# Onsager's bound, improved by the squares of the random-phase approximation: 3 electrons in 4 orbitals of HBe···H···SiH₃ with H1 1.29 Å from Be and 2.75 Å from Si

The reacting complex HBe···H···SiH₃, with H1 1.29 Å from Be and 2.75 Å from Si, in a straight line. We keep 3 electrons in 4 localized ROHF/6-31G* orbitals of the doublet, and freeze the other 20. Filled in the mean field: 1 = σ(H1–Be). Half filled: 2 = sp(Si). Empty: 3 = p(Be), 4 = σ*(H1–Be). The exchange integrals (pq|pq) listed below are rounded up, to keep the repulsion positive.

H = Σ h_pq E_pq + ½ Σ (pq|rs) (E_pq E_rs − δ_qr E_ps), where E_pq = a†_p↑ a_q↑ + a†_p↓ a_q↓. It is defined by these rounded integrals, in millihartree, with h_pq = h_qp and (pq|rs) = (qp|rs) = (rs|pq). Any others are zero.
h11 = −1278, h22 = −762, h33 = −656, h44 = −497, h12 = 16, h14 = −144, h24 = −14
(11|11) = 568, (11|22) = 228, (11|33) = 325, (11|44) = 531, (22|22) = 411, (22|33) = 152, (22|44) = 212, (33|33) = 365, (33|44) = 326, (44|44) = 535
(12|12) = 14, (13|13) = 28, (14|14) = 126, (23|23) = 2, (24|24) = 5, (34|34) = 30
(11|12) = −45, (11|14) = 108, (11|24) = 6, (22|12) = 30, (22|14) = 34, (22|24) = −15, (33|12) = −29, (33|14) = −28, (33|24) = 19, (44|12) = −42, (44|14) = 120, (44|24) = 5
(12|14) = −1, (12|24) = −4, (13|23) = −6, (13|34) = −26, (14|24) = −15, (23|34) = 6

Proved bounds are rounded outwards, the gaps between them come from the printed numbers, and a number after “at most” is rounded up. Means, estimates and other approximate numbers below are rounded one at a time, so a list of them can miss its exact total in the last digit, and one that shows as zero may just be small. The bounds and gains that are used to compare choices come from unrounded coefficients, so a proof with rounded ones can differ from them. Choices that are combined are tuned again together, so their gains do not simply add.

The aim is to bound the lowest energy E of 3 electrons from below, by writing H as nonnegative operators plus a one-electron operator. Write E12 for E_pq with p = 1 and q = 2, n1 = E11, T12 = E12 + E21 and |A|² = A†A.

## The repulsion as a sum of squares

Measure the densities from their mean-field values: δn1 = n1 − 2, δn2 = n2 − 1, δn3 = n3 and δn4 = n4. Let X_pq be δn_p for p = q and T_pq for p < q, and W = ½ Σ (pq|rs) X_pq X_rs, summed over p ≤ q and r ≤ s. Then H − W = Σ h_pq E_pq + J − S. Here J is the mean field's Hartree potential less its Hartree energy, and S = ½ Σ (pr|rq) E_pq is the self-interaction:
J = −1797.5 + 1364 n1 + 867 n2 + 802 n3 + 1274 n4 − 60 T12 + 250 T14 − 3 T24
S = 368 n1 + 216 n2 + 212.5 n3 + 348 n4 − 18 T12 + 99 T14 − 2.5 T24

Completing the square in each X in turn (a Cholesky factorization) writes W as a sum of squares of Hermitian operators, whose weights are all positive: δn1 284, δn2 160, δn3 89, δn4 18, T12 1.5, T13 14, T14 14, T23 0.36, T24 0.52, T34 2.8. Dropping W, as Onsager did, leaves
H ≥ −1797.5 − 282 n1 − 111 n2 − 66.5 n3 + 429 n4 − 26 T12 + 7 T14 − 14.5 T24
A one-electron operator is least when the lowest eigenvectors of its matrix are filled with two electrons each. Its eigenvalues, rounded down, are −285.9, −107.6, −66.5 and 429.4, so E ≥ −1797.5 − 2·285.9 − 107.6 = −2476.9. Here and below, weights and slacks are shown rounded, but the weights' signs and the bounds on the eigenvalues were checked in exact arithmetic.

## A trial state

H is small enough to diagonalize numerically, so we use the ground state and its energy to choose a short trial state, allowing up to seven configurations and 26 determinants in all. For an upper bound, mix these configurations, where |2↑00⟩ means a†_1↑ a†_1↓ a†_2↑ acting on the vacuum, and so on:
φ1 = |2↑00⟩
φ2 = |0↑02⟩
φ3 = |0↑20⟩
The determinant |2↑00⟩ has the energy −2·1278 − 762 + 568 + 2·228 − 14 = −2308. By the Slater–Condon rules, the lower triangle of ⟨φi|H + 2308|φj⟩ is
φ1: 0
φ2: 126, 1506
φ3: 28, 30, 901
Take ψ = 50 φ1 − 4 φ2 − φ3. Then ⟨ψ|H + 2308|ψ⟩ = −27963 and ⟨ψ|ψ⟩ = 2517, so E ≤ −2308 − 27963/2517 ≤ −2319.1.

## Where the slack is

Dropping W treats every X as if it could stay at zero. But in |2↑00⟩ a transition density T_ia, from an orbital i to an emptier orbital a, has ⟨T_ia²⟩ = n_i − n_a, so the loss should be near ½ Σ (n_i − n_a)(ia|ia) = 0.5·14 + 28 + 126 + 0.5·2 + 0.5·5 = 164.5. The bounds are in fact about 157.8 apart, of which ⟨W⟩ in ψ is 144.2, and 13.6 is the one-electron operator's mean in ψ above its minimum.

## Squares that nearly vanish on the ground state

The de-excitation E_ia gives zero on the mean-field state, so a square built around it wastes little. With a little T_ia added, w E_ia + c T_ia = (w + c) E_ia + c E_ai has the form of an annihilation operator of the random-phase approximation. For any C = Σ c_pq X_pq and w > 0,
|w E_ia + C|²/w = w E_ai E_ia + ½ (T_ia C + C T_ia) + C²/w + ½ [E_ai − E_ia, C].
The two middle terms come out of W. The commutator is a one-electron operator, by [E_pq, E_rs] = δ_qr E_ps − δ_ps E_rq. The first term has to be paid for by the gap between the two orbitals' levels, which are the coefficients of n_i and n_a in the bound on H above. The operator E_ai E_ia is at most 2, and vanishes if a is empty or i is full, so for any split w = u + v with u, v ≥ 0,
2u (2 − n_i) + 2v n_a − w E_ai E_ia ≥ 0.
Subtracting this from H raises level i by 2u and lowers level a by 2v. For an estimate take C = c T_ia alone. It uses up the term ½ K T_ia² of W, where K = (ia|ia), when c + c²/w = K/2, and its commutator c (n_a − n_i) then gains c for each electron that i has more than a. The levels meet when 2w + 2c reaches their gap Δ, which gives c = KΔ/(2K + 2Δ).

| excitation i → a | K | Δ | c | w | estimated gain |
| --- | --- | --- | --- | --- | --- |
| 1 → 2 | 14 | 171 | 6.47 | 79 | 6 |
| 1 → 3 | 28 | 215.5 | 12.4 | 95 | 25 |
| 1 → 4 | 126 | 711 | 53.5 | 302 | 107 |
| 2 → 3 | 2 | 44.5 | 1 | 21 | 1 |
| 2 → 4 | 5 | 540 | 2 | 268 | 2 |

Excitations that share an orbital have to share its distance from the Fermi level, so begin with the best set that share none, leaving out any that gains under a tenth as much as the largest. That is 1 → 4 alone, for an estimated gain of 107. Once T_ia² is used up, W can stay positive only if its other terms with T_ia go too. So each further X_pq enters C with about (ia|pq)/(1 + 2c/w), less whatever any other squares already take of that coupling. Since all the levels have to fit around one Fermi level, we take w and its split into u and v from a numerical optimization of every coefficient, and then tune them to suit this rule for C.

For 1 → 4 take u = 0 and v = 200:
400 n4 − 200 E41E14 ≥ 0
|200 E14 + C14|²/200 ≥ 0, with C14 = 50.2 T14 + 72 δn1 + 23 δn2 − 19 δn3 + 80 δn4 − T12 − 10 T24
½ [E41 − E14, C14] = −50.2 n1 + 50.2 n4 + 5 T12 − 4 T14 − 0.5 T24

Subtract all these nonnegative operators from H. An exact Cholesky factorization confirms that what remains of W is still a sum of squares. Its terms in the T_ia² are roughly
7.0 T12² + 14 T13² + 0.20 T14² + 1.0 T23² + 2.0 T24²
Dropping it leaves
H ≥ −1797.5 − 231.8 n1 − 111 n2 − 66.5 n3 − 21.2 n4 − 31 T12 + 11 T14 − 14 T24
Its eigenvalues, rounded down, are −239.6, −106.6, −66.5 and −17.9, so E ≥ −1797.5 − 2·239.6 − 106.6 = −2383.3.

The lower bound is at most 64.2 below the upper bound. Evaluating each nonnegative part in ψ shows where that slack lies.

| part | slack |
| --- | --- |
| the bound on E41E14 | 2.5 |
| the square for 1 → 4 | 9.6 |
| what remains of W | 38.0 |
| the one-electron part | 14.0 |
| rounding of the total and of the rows above | 0.1 |

## What to add next

- A square for another excitation takes its exchange integral out of W, but competes for the same gaps.
- The bound on E_ai E_ia is loose when both electrons have moved from i to a. Squares of pair operators can put that slack to use. A plain square leaves a loss of K − 2c = K²/(K + Δ), which is roughly twice the pair's true correlation energy, so they should win back about half of that.
- Any sum q of the δn is an integer, so q(q + 1) ≥ 0 and q(q − 1) ≥ 0. Subtracting a multiple of the first spends some of W to lower those orbitals' levels, and of the second to raise them, which can leave more room for u and v.
- A leftover term in T_ia lets the one-electron part mix i and a without paying any repulsion. Centring the squares on another density adds that density's potential, which can cancel the term.

With every coefficient optimized numerically, the inequalities used so far would give about −2382.7. The table has a selection of candidates. The last column is how much each candidate would add to that, optimized in the same way (computed, not proved).

| candidate | evidence | gain |
| --- | --- | --- |
| a square for 1 → 2 | what remains of W's T12² term is 7 in ψ, and level 2 is now 121 above level 1 | 14.8 |
| a square for 1 → 3 | what remains of W's T13² term is 27 in ψ, and level 3 is now 165 above level 1 | 17.8 |
| a square for 2 → 3 | what remains of W's T23² term is 1 in ψ, and level 3 is now 45 above level 2 | 0.7 |
| a square for 2 → 4 | what remains of W's T24² term is 2 in ψ, and level 4 is now 90 above level 2 | 4.3 |
| pair squares for 1 → 4 | ½ K²/(K + Δ) ≈ 9.5 | 9.1 |
| a downward shift of levels 1 and 4 | now at −232 and −21 | 0.3 |
| a downward shift of level 2 | now at −111 | 0.0 |
| an upward shift of level 2 | now at −111 | 0.3 |
| an upward shift of level 3 | now at −67 | 0.0 |
| new centres | T12 has the coefficient −31, and level 2 is now 121 above level 1 | 2.4 |

Go through the best candidates in order of gain, keeping each that still adds enough to those already kept, up to three now and two more in a second and last round. What counts as enough is set afresh in each round, from its best gain and the distance to the upper bound. Take a square for 1 → 3, a square for 1 → 2 and pair squares for 1 → 4, for a bound of about −2337.0.

After that the others would add: a square for 2 → 3, 0.7; a square for 2 → 4, 3.9; a downward shift of levels 1 and 4, 0.2; a downward shift of level 2, 0.7; an upward shift of level 2, 0.0; an upward shift of level 3, 1.6; new centres, 0.8.

Take a square for 2 → 4 as well, for a bound of about −2333.1.

## The improved proof

Start again from Onsager's form of H, with new weights and with operators D in place of the C. The weights are found as before, and the D follow the same rule as the C. With that rule and the rounding, the proof can fall short of the optimized bound.

With the pair operator P_p = a_p↓ a_p↑, the bound on E_ai E_ia still holds after subtracting 2u |P_i†|² + 2v |P_a|². Put in their place 2u |P_i† + t P_a†|² + 2v |P_a + t P_i|², which nearly vanish if −t is near the amplitude for moving the pair from i to a. Since 2 (P_a†P_i + P_i†P_a) = T_ia² − 2 E_ai E_ia + n_a − n_i, 2|P_i|² ≤ n_i and 2|P_a†|² ≤ 2 − n_a, that gives
2u (2 − n_i) + 2v n_a + ½ s (T_ia² + n_a − n_i) + u t² (2 − n_a) + v t² n_i − w E_ai E_ia ≥ 0,
where s = 2 (u + v) t and w = u + v + s. We round u t² and v t² up.

For 1 → 4 take u = 0, v = 210 and s = 48, so that t ≈ 0.11:
−21.2 n1 + 444 n4 + 24 T14² − 258 E41E14 ≥ 0
|258 E14 + D14|²/258 ≥ 0, with D14 = 34.3 T14 + 85 δn1 + 27 δn2 − 22 δn3 + 95 δn4 − 0.8 T12 − 11.6 T24
½ [E41 − E14, D14] = −34.3 n1 + 34.3 n4 + 5.8 T12 − 5 T14 − 0.4 T24

For 1 → 3 take u = 5 and v = 19:
20 − 10 n1 + 38 n3 − 24 E31E13 ≥ 0
|24 E13 + D13|²/24 ≥ 0, with D13 = 9.8 T13 − 3 T23 − 14 T34
½ [E31 − E13, D13] = −9.8 n1 + 9.8 n3 + 1.5 T12 + 7 T14

For 1 → 2 take u = 31 and v = 0:
124 − 62 n1 − 31 E21E12 ≥ 0
|31 E12 + D12|²/31 ≥ 0, with D12 = 5.8 T12 − 32 δn1 + 21 δn2 − 20 δn3 − 29 δn4 − 2.2 T24
½ [E21 − E12, D12] = −5.8 n1 + 5.8 n2 − 26.5 T12 + 1.1 T14

For 2 → 4 take u = 0 and v = 12:
24 n4 − 12 E42E24 ≥ 0
|12 E24 + D24|²/12 ≥ 0, with D24 = 1.5 T24 + 7 δn1 − 8 δn2 + 11 δn3 + 7 δn4 − 0.8 T12 − 0.3 T14
½ [E42 − E24, D24] = −1.5 n2 + 1.5 n4 + 0.15 T12 − 0.4 T14 − 7.5 T24

Subtract all these nonnegative operators from H. An exact Cholesky factorization confirms that what remains of W is still a sum of squares. Its terms in the T_ia² are roughly
0.059 T12² + 0.20 T13² + 0.13 T14² + 0.63 T23² + 0.13 T24²
Dropping it leaves
H ≥ −1941.5 − 138.9 n1 − 115.3 n2 − 114.3 n3 − 74.8 n4 − 6.95 T12 + 4.3 T14 − 6.6 T24
Its eigenvalues, rounded down, are −140.9, −114.9, −114.3 and −73.4, so E ≥ −1941.5 − 2·140.9 − 114.9 = −2338.2.

The lower bound is at most 19.1 below the upper bound. Evaluating each nonnegative part in ψ shows where that slack lies.

| part | slack |
| --- | --- |
| the bound on E41E14 | 0.6 |
| the square for 1 → 4 | 1.5 |
| the bound on E31E13 | 0.1 |
| the square for 1 → 3 | 7.4 |
| the bound on E21E12 | 0.6 |
| the square for 1 → 2 | 1.5 |
| the bound on E42E24 | 0.2 |
| the square for 2 → 4 | 0.4 |
| what remains of W | 2.2 |
| the one-electron part | 4.4 |
| rounding of the total and of the rows above | 0.2 |

## Result

So −2338.2 ≤ E ≤ −2319.1 is proved for this Hamiltonian. The window is 19.1 millihartree wide, against the 11.1 by which the upper bound lies below the mean-field determinant. Diagonalizing in floating point gives E ≈ −2319.5, which isn't part of the proof.

# The same method for 3 electrons in 4 orbitals of HBe···H···SiH₃ with H1 1.51 Å from Be and 1.69 Å from Si

The reacting complex HBe···H···SiH₃, with H1 1.51 Å from Be and 1.69 Å from Si, in a straight line. We keep 3 electrons in 4 localized ROHF/6-31G* orbitals of the doublet, and freeze the other 20. Filled in the mean field: 1 = σ(Be–H1–Si). Half filled: 2 = sp(Be) − sp(Si). Empty: 3 = p(Be), 4 = σ*(Be–H1–Si).

H = Σ h_pq E_pq + ½ Σ (pq|rs) (E_pq E_rs − δ_qr E_ps), where E_pq = a†_p↑ a_q↑ + a†_p↓ a_q↓. It is defined by these rounded integrals, in millihartree, with h_pq = h_qp and (pq|rs) = (qp|rs) = (rs|pq). Any others are zero.
h11 = −1429, h22 = −864, h33 = −673, h44 = −640, h12 = −3, h14 = 185, h24 = −5
(11|11) = 532, (11|22) = 364, (11|33) = 276, (11|44) = 492, (22|22) = 323, (22|33) = 262, (22|44) = 336, (33|33) = 367, (33|44) = 274, (44|44) = 493
(12|12) = 73, (13|13) = 14, (14|14) = 115, (23|23) = 27, (24|24) = 51, (34|34) = 18
(11|12) = 5, (11|14) = −137, (11|24) = 1, (22|12) = −2, (22|14) = −24, (33|12) = 63, (33|14) = −2, (33|24) = 66, (44|12) = 14, (44|14) = −146, (44|24) = 4
(12|14) = −4, (12|24) = 50, (13|23) = 18, (13|34) = 14, (14|24) = 6, (23|34) = 21

The aim is to bound the lowest energy E of 3 electrons from below, by writing H as nonnegative operators plus a one-electron operator.

## The repulsion as a sum of squares

Measure the densities from their mean-field values: δn1 = n1 − 2, δn2 = n2 − 1, δn3 = n3 and δn4 = n4. Then H − W = Σ h_pq E_pq + J − S.
J = −1953.5 + 1428 n1 + 1051 n2 + 814 n3 + 1320 n4 + 8 T12 − 298 T14 + 2 T24
S = 367 n1 + 237 n2 + 213 n3 + 338.5 n4 + 13.5 T12 − 109.5 T14 + 10.5 T24

Completing the square in each X in turn (a Cholesky factorization) writes W as a sum of squares of Hermitian operators, whose weights are all positive: δn1 266, δn2 37, δn3 76, δn4 18, T12 22, T13 7.0, T14 2.0, T23 1.9, T24 4.6, T34 0.83. Dropping W, as Onsager did, leaves
H ≥ −1953.5 − 368 n1 − 50 n2 − 72 n3 + 341.5 n4 − 8.5 T12 − 3.5 T14 − 13.5 T24
Its eigenvalues, rounded down, are −368.3, −72, −50.3 and 341.9, so E ≥ −1953.5 − 2·368.3 − 72 = −2762.1.

## A trial state

H is small enough to diagonalize numerically, so we use the ground state and its energy to choose a short trial state, allowing up to seven configurations and 26 determinants in all. For an upper bound, mix these configurations, where |2↑00⟩ means a†_1↑ a†_1↓ a†_2↑ acting on the vacuum, and so on:
φ1 = |2↑00⟩
φ2 = |0↑02⟩
φ3 = |↑↑0↓⟩ − 2|↑↓0↑⟩ + |↓↑0↑⟩
The determinant |2↑00⟩ has the energy −2·1429 − 864 + 532 + 2·364 − 73 = −2535. By the Slater–Condon rules, the lower triangle of ⟨φi|H + 2535|φj⟩ is
φ1: 0
φ2: 115, 1505
φ3: −150, 150, 4446
Take ψ = 50 φ1 − 4 φ2 + 2 φ3. Then ⟨ψ|H + 2535|ψ⟩ = −36536 and ⟨ψ|ψ⟩ = 2540, so E ≤ −2535 − 36536/2540 ≤ −2549.3.

## Where the slack is

Dropping W treats every X as if it could stay at zero. But in |2↑00⟩ a transition density T_ia, from an orbital i to an emptier orbital a, has ⟨T_ia²⟩ = n_i − n_a, so the loss should be near ½ Σ (n_i − n_a)(ia|ia) = 0.5·73 + 14 + 115 + 0.5·27 + 0.5·51 = 204.5. The bounds are in fact about 212.8 apart, of which ⟨W⟩ in ψ is 174.5, and 38.2 is the one-electron operator's mean in ψ above its minimum. Rounding accounts for the remaining 0.1.

## Squares that nearly vanish on the ground state

| excitation i → a | K | Δ | c | w | estimated gain |
| --- | --- | --- | --- | --- | --- |
| 1 → 2 | 73 | 318 | 30 | 129 | 30 |
| 1 → 3 | 14 | 296 | 6.7 | 141 | 13 |
| 1 → 4 | 115 | 709.5 | 49.5 | 305 | 99 |
| 2 → 3 | 27 | −22 | none | none | none |
| 2 → 4 | 51 | 391.5 | 23 | 173 | 23 |

Excitations that share an orbital have to share its distance from the Fermi level, so begin with the best set that share none, leaving out any that gains under a tenth as much as the largest. That is 1 → 4 alone, for an estimated gain of 99. Once T_ia² is used up, W can stay positive only if its other terms with T_ia go too. So each further X_pq enters C with about (ia|pq)/(1 + 2c/w), less whatever any other squares already take of that coupling.

For 1 → 4 take u = 90 and v = 170:
360 − 180 n1 + 340 n4 − 260 E41E14 ≥ 0
|260 E14 + C14|²/260 ≥ 0, with C14 = 48.4 T14 − 100 δn1 − 17 δn2 − δn3 − 106 δn4 − 3 T12 + 4 T24
½ [E41 − E14, C14] = −48.4 n1 + 48.4 n4 − 2 T12 + 3 T14 − 1.5 T24

Subtract all these nonnegative operators from H. An exact Cholesky factorization confirms that what remains of W is still a sum of squares. Its terms in the T_ia² are roughly
36 T12² + 7.0 T13² + 0.090 T14² + 14 T23² + 25 T24²
Dropping it leaves
H ≥ −2313.5 − 139.6 n1 − 50 n2 − 72 n3 − 46.9 n4 − 6.5 T12 − 6.5 T14 − 12 T24
Its eigenvalues, rounded down, are −140.7, −72, −59.5 and −36.4, so E ≥ −2313.5 − 2·140.7 − 72 = −2666.9.

The lower bound is at most 117.6 below the upper bound.

| part | slack |
| --- | --- |
| the bound on E41E14 | 8.2 |
| the square for 1 → 4 | 4.4 |
| what remains of W | 78.7 |
| the one-electron part | 26.2 |
| rounding of the total and of the rows above | 0.1 |

## What to add next

With every coefficient optimized numerically, the inequalities used so far would give about −2666.1. The table has a selection of candidates. The last column is how much each candidate would add to that, optimized in the same way (computed, not proved).

| candidate | evidence | gain |
| --- | --- | --- |
| a square for 1 → 2 | what remains of W's T12² term is 37 in ψ, and level 2 is now 90 above level 1 | 40.7 |
| a square for 1 → 3 | what remains of W's T13² term is 14 in ψ, and level 3 is now 68 above level 1 | 7.7 |
| a square for 2 → 3 | what remains of W's T23² term is 14 in ψ, and level 3 is now 22 below level 2 | 1.7 |
| a square for 2 → 4 | what remains of W's T24² term is 26 in ψ, and level 4 is now 3 above level 2 | 1.5 |
| pair squares for 1 → 4 | ½ K²/(K + Δ) ≈ 8.0 | 7.3 |
| a downward shift of levels 1 and 4 | now at −140 and −47 | 0.0 |
| a downward shift of level 2 | now at −50 | 13.1 |
| an upward shift of level 2 | now at −50 | 0.0 |
| an upward shift of level 3 | now at −72 | 19.4 |
| new centres | T24 has the coefficient −12, and level 4 is now 3 above level 2 | 23.7 |

Take a square for 1 → 2, for a bound of about −2625.4. We also tried new centres, an upward shift of level 3 and a downward shift of level 2, each on top of that, but the gains were only 5.6, 0.0 and 0.0.

After that the others would add: a square for 1 → 3, 9.3; a square for 2 → 3, 3.0; a square for 2 → 4, 6.8; pair squares for 1 → 4, 9.1; a downward shift of levels 1 and 4, 0.0; a downward shift of level 2, 0.0; an upward shift of level 2, 0.0; an upward shift of level 3, 0.0; new centres, 5.6.

Take a square for 1 → 3 and pair squares for 1 → 4 as well, for a bound of about −2606.7.

## The improved proof

Start again from Onsager's form of H, with new weights and with operators D in place of the C.

For 1 → 4 take u = 20, v = 140 and s = 44, so that t ≈ 0.14:
80.8 − 59.3 n1 + 301.6 n4 + 22 T14² − 204 E41E14 ≥ 0
|204 E14 + D14|²/204 ≥ 0, with D14 = 30.8 T14 − 105 δn1 − 18 δn2 − δn3 − 112 δn4 − 2.5 T12 + 5 T24
½ [E41 − E14, D14] = −30.8 n1 + 30.8 n4 − 2.5 T12 + 3.5 T14 − 1.25 T24

For 1 → 2 take u = 65 and v = 0:
260 − 130 n1 − 65 E21E12 ≥ 0
|65 E12 + D12|²/65 ≥ 0, with D12 = 26 T12 + δn1 − δn2 + 35 δn3 + 6 δn4 − 0.4 T14 + 28 T24
½ [E21 − E12, D12] = −26 n1 + 26 n2 + T12 − 14 T14 − 0.2 T24

For 1 → 3 take u = 20 and v = 0:
80 − 40 n1 − 20 E31E13 ≥ 0
|20 E13 + D13|²/20 ≥ 0, with D13 = 5.4 T13 + 12 T23 + 9 T34
½ [E31 − E13, D13] = −5.4 n1 + 5.4 n3 − 6 T12 − 4.5 T14

Subtract all these nonnegative operators from H. An exact Cholesky factorization confirms that what remains of W is still a sum of squares. Its terms in the T_ia² are roughly
0.069 T12² + 0.14 T13² + 0.047 T14² + 6.3 T23² + 13 T24²
Dropping it leaves
H ≥ −2374.3 − 76.5 n1 − 76 n2 − 77.4 n3 + 9.1 n4 − T12 + 11.5 T14 − 12.05 T24
Its eigenvalues, rounded down, are −78.5, −77.4, −77.3 and 12.2, so E ≥ −2374.3 − 2·78.5 − 77.4 = −2608.7.

The lower bound is at most 59.4 below the upper bound.

| part | slack |
| --- | --- |
| the bound on E41E14 | 4.2 |
| the square for 1 → 4 | 1.6 |
| the bound on E21E12 | 1.5 |
| the square for 1 → 2 | 12.4 |
| the bound on E31E13 | 0.9 |
| the square for 1 → 3 | 10.2 |
| what remains of W | 21.2 |
| the one-electron part | 7.3 |
| rounding of the total and of the rows above | 0.1 |

## Result

So −2608.7 ≤ E ≤ −2549.3 is proved for this Hamiltonian. The window is 59.4 millihartree wide, against the 14.3 by which the upper bound lies below the mean-field determinant. Diagonalizing in floating point gives E ≈ −2550.1, which isn't part of the proof.

# The same method for 3 electrons in 4 orbitals of HBe···H···SiH₃ with H1 1.98 Å from Be and 1.50 Å from Si

The reacting complex HBe···H···SiH₃, with H1 1.98 Å from Be and 1.50 Å from Si, in a straight line. We keep 3 electrons in 4 localized ROHF/6-31G* orbitals of the doublet, and freeze the other 20. Filled in the mean field: 1 = σ(H1–Si). Half filled: 2 = sp(Be). Empty: 3 = p(Be), 4 = σ*(H1–Si). The exchange integrals (pq|pq) listed below are rounded up, to keep the repulsion positive.

H = Σ h_pq E_pq + ½ Σ (pq|rs) (E_pq E_rs − δ_qr E_ps), where E_pq = a†_p↑ a_q↑ + a†_p↓ a_q↓. It is defined by these rounded integrals, in millihartree, with h_pq = h_qp and (pq|rs) = (qp|rs) = (rs|pq). Any others are zero.
h11 = −1423, h22 = −833, h33 = −614, h44 = −661, h12 = 10, h14 = −163, h24 = −34
(11|11) = 567, (11|22) = 308, (11|33) = 217, (11|44) = 494, (22|22) = 379, (22|33) = 327, (22|44) = 276, (33|33) = 366, (33|44) = 201, (44|44) = 474
(12|12) = 39, (13|13) = 4, (14|14) = 118, (23|23) = 48, (24|24) = 26, (34|34) = 5
(11|12) = −49, (11|14) = 113, (11|24) = 23, (22|12) = 39, (22|14) = 39, (22|24) = −36, (33|12) = 40, (33|14) = 24, (33|24) = −45, (44|12) = −40, (44|14) = 106, (44|24) = 24
(12|14) = 12, (12|24) = −23, (13|23) = 11, (13|34) = −3, (14|24) = −18, (23|34) = −14

The aim is to bound the lowest energy E of 3 electrons from below, by writing H as nonnegative operators plus a one-electron operator.

## The repulsion as a sum of squares

Measure the densities from their mean-field values: δn1 = n1 − 2, δn2 = n2 − 1, δn3 = n3 and δn4 = n4. Then H − W = Σ h_pq E_pq + J − S.
J = −1939.5 + 1442 n1 + 995 n2 + 761 n3 + 1264 n4 − 59 T12 + 265 T14 + 10 T24
S = 364 n1 + 246 n2 + 211.5 n3 + 311.5 n4 − 8.5 T12 + 96.5 T14 − 7 T24

Completing the square in each X in turn (a Cholesky factorization) writes W as a sum of squares of Hermitian operators, whose weights are all positive: δn1 284, δn2 106, δn3 38, δn4 22, T12 7.0, T13 2.0, T14 16, T23 8.9, T24 1.2, T34 0.44. Dropping W, as Onsager did, leaves
H ≥ −1939.5 − 345 n1 − 84 n2 − 64.5 n3 + 291.5 n4 − 40.5 T12 + 5.5 T14 − 17 T24
Its eigenvalues, rounded down, are −351.2, −78.7, −64.5 and 292.3, so E ≥ −1939.5 − 2·351.2 − 78.7 = −2720.6.

## A trial state

H is small enough to diagonalize numerically, so we use the ground state and its energy to choose a short trial state, allowing up to seven configurations and 26 determinants in all. For an upper bound, mix these configurations, where |2↑00⟩ means a†_1↑ a†_1↓ a†_2↑ acting on the vacuum, and so on:
φ1 = |2↑00⟩
φ2 = |0↑02⟩
φ3 = |↑↑0↓⟩ − 2|↑↓0↑⟩ + |↓↑0↑⟩
φ4 = |↑002⟩
The determinant |2↑00⟩ has the energy −2·1423 − 833 + 567 + 2·308 − 39 = −2535. By the Slater–Condon rules, the lower triangle of ⟨φi|H + 2535|φj⟩ is
φ1: 0
φ2: 118, 1380
φ3: 69, −69, 3663
φ4: 18, −52, 39, 1134
Take ψ = 50 φ1 − 4 φ2 − φ3 − φ4. Then ⟨ψ|H + 2535|ψ⟩ = −29913 and ⟨ψ|ψ⟩ = 2523, so E ≤ −2535 − 29913/2523 ≤ −2546.8.

## Where the slack is

Dropping W treats every X as if it could stay at zero. But in |2↑00⟩ a transition density T_ia, from an orbital i to an emptier orbital a, has ⟨T_ia²⟩ = n_i − n_a, so the loss should be near ½ Σ (n_i − n_a)(ia|ia) = 0.5·39 + 4 + 118 + 0.5·48 + 0.5·26 = 178.5. The bounds are in fact about 173.8 apart, of which ⟨W⟩ in ψ is 156.8, and 16.9 is the one-electron operator's mean in ψ above its minimum. Rounding accounts for the remaining 0.1.

## Squares that nearly vanish on the ground state

| excitation i → a | K | Δ | c | w | estimated gain |
| --- | --- | --- | --- | --- | --- |
| 1 → 2 | 39 | 261 | 17 | 114 | 17 |
| 1 → 3 | 4 | 280.5 | 2 | 138 | 4 |
| 1 → 4 | 118 | 636.5 | 50 | 268 | 100 |
| 2 → 3 | 48 | 19.5 | 7 | 3 | 7 |
| 2 → 4 | 26 | 375.5 | 12 | 176 | 12 |

Excitations that share an orbital have to share its distance from the Fermi level, so begin with the best set that share none, leaving out any that gains under a tenth as much as the largest. That is 1 → 4 alone, for an estimated gain of 100. Once T_ia² is used up, W can stay positive only if its other terms with T_ia go too. So each further X_pq enters C with about (ia|pq)/(1 + 2c/w), less whatever any other squares already take of that coupling.

For 1 → 4 take u = 18 and v = 120:
72 − 36 n1 + 240 n4 − 138 E41E14 ≥ 0
|138 E14 + C14|²/138 ≥ 0, with C14 = 44.5 T14 + 69 δn1 + 24 δn2 + 15 δn3 + 64 δn4 + 7 T12 − 11 T24
½ [E41 − E14, C14] = −44.5 n1 + 44.5 n4 + 5.5 T12 + 2.5 T14 + 3.5 T24

Subtract all these nonnegative operators from H. An exact Cholesky factorization confirms that what remains of W is still a sum of squares. Its terms in the T_ia² are roughly
19 T12² + 2.0 T13² + 0.15 T14² + 24 T23² + 12 T24²
Dropping it leaves
H ≥ −2011.5 − 264.5 n1 − 84 n2 − 64.5 n3 + 7 n4 − 46 T12 + 3 T14 − 20.5 T24
Its eigenvalues, rounded down, are −275.6, −78, −64.5 and 12, so E ≥ −2011.5 − 2·275.6 − 78 = −2640.7.

The lower bound is at most 93.9 below the upper bound.

| part | slack |
| --- | --- |
| the bound on E41E14 | 2.6 |
| the square for 1 → 4 | 13.4 |
| what remains of W | 57.7 |
| the one-electron part | 20.2 |

## What to add next

With every coefficient optimized numerically, the inequalities used so far would give about −2639.5. The table has a selection of candidates. The last column is how much each candidate would add to that, optimized in the same way (computed, not proved).

| candidate | evidence | gain |
| --- | --- | --- |
| a square for 1 → 2 | what remains of W's T12² term is 19 in ψ, and level 2 is now 181 above level 1 | 23.2 |
| a square for 1 → 3 | what remains of W's T13² term is 4 in ψ, and level 3 is now 200 above level 1 | 5.2 |
| a square for 2 → 3 | what remains of W's T23² term is 24 in ψ, and level 3 is now 20 above level 2 | 5.6 |
| a square for 2 → 4 | what remains of W's T24² term is 12 in ψ, and level 4 is now 91 above level 2 | 13.2 |
| pair squares for 1 → 4 | ½ K²/(K + Δ) ≈ 9.2 | 9.6 |
| a downward shift of levels 1 and 4 | now at −265 and 7 | 0.0 |
| a downward shift of level 2 | now at −84 | 0.0 |
| an upward shift of level 2 | now at −84 | 0.0 |
| an upward shift of level 3 | now at −65 | 0.0 |
| new centres | T12 has the coefficient −46, and level 2 is now 181 above level 1 | 2.4 |

Take a square for 1 → 2, a square for 2 → 4 and pair squares for 1 → 4, for a bound of about −2595.0.

After that the others would add: a square for 1 → 3, 5.4; a square for 2 → 3, 8.3; a downward shift of levels 1 and 4, 0.0; a downward shift of level 2, 0.0; an upward shift of level 2, 0.0; an upward shift of level 3, 0.0; new centres, 4.1.

Take a square for 2 → 3 as well, for a bound of about −2586.7. We also tried a square for 1 → 3 on top of that, but the gain was only 2.3.

## The improved proof

Start again from Onsager's form of H, with new weights and with operators D in place of the C.

For 1 → 4 take u = 0, v = 120 and s = 39, so that t ≈ 0.16:
−16.3 n1 + 259.5 n4 + 19.5 T14² − 159 E41E14 ≥ 0
|159 E14 + D14|²/159 ≥ 0, with D14 = 32.6 T14 + 82 δn1 + 26 δn2 + 15 δn3 + 77 δn4 + 6.8 T12 − 11.4 T24
½ [E41 − E14, D14] = −32.6 n1 + 32.6 n4 + 5.7 T12 + 2.5 T14 + 3.4 T24

For 1 → 2 take u = 68 and v = 0:
272 − 136 n1 − 68 E21E12 ≥ 0
|68 E12 + D12|²/68 ≥ 0, with D12 = 15.1 T12 − 36 δn1 + 22 δn2 + 22 δn3 − 29 δn4 + 1.5 T14 − 10.7 T24
½ [E21 − E12, D12] = −15.1 n1 + 15.1 n2 − 29 T12 + 5.35 T14 + 0.75 T24

For 2 → 4 take u = 0 and v = 26:
52 n4 − 26 E42E24 ≥ 0
|26 E24 + D24|²/26 ≥ 0, with D24 = 8 T24 + 15 δn1 − 16 δn2 − 22 δn3 + 16 δn4 − 4.1 T12 − 0.9 T14
½ [E42 − E24, D24] = −8 n2 + 8 n4 + 0.45 T12 − 2.05 T14 − 16 T24

For 2 → 3 take u = 0 and v = 4:
8 n3 − 4 E32E23 ≥ 0
|4 E23 + D23|²/4 ≥ 0, with D23 = 7.8 T23 + 2 T13 − 3 T34
½ [E32 − E23, D23] = −7.8 n2 + 7.8 n3 − T12 + 1.5 T24

Subtract all these nonnegative operators from H. An exact Cholesky factorization confirms that what remains of W is still a sum of squares. Its terms in the T_ia² are roughly
0.11 T12² + 1.0 T13² + 0.15 T14² + 0.99 T23² + 0.037 T24²
Dropping it leaves
H ≥ −2211.5 − 145 n1 − 83.3 n2 − 80.3 n3 − 60.6 n4 − 16.65 T12 − 0.3 T14 − 6.65 T24
Its eigenvalues, rounded down, are −149.3, −81.1, −80.3 and −58.6, so E ≥ −2211.5 − 2·149.3 − 81.1 = −2591.2.

The lower bound is at most 44.4 below the upper bound.

| part | slack |
| --- | --- |
| the bound on E41E14 | 2.4 |
| the square for 1 → 4 | 4.2 |
| the bound on E21E12 | 1.4 |
| the square for 1 → 2 | 4.0 |
| the bound on E42E24 | 0.5 |
| the square for 2 → 4 | 2.7 |
| the bound on E32E23 | 0.0 |
| the square for 2 → 3 | 17.2 |
| what remains of W | 4.1 |
| the one-electron part | 7.6 |
| rounding of the total and of the rows above | 0.3 |

## Result

So −2591.2 ≤ E ≤ −2546.8 is proved for this Hamiltonian. The window is 44.4 millihartree wide, against the 11.8 by which the upper bound lies below the mean-field determinant. Diagonalizing in floating point gives E ≈ −2547.3, which isn't part of the proof.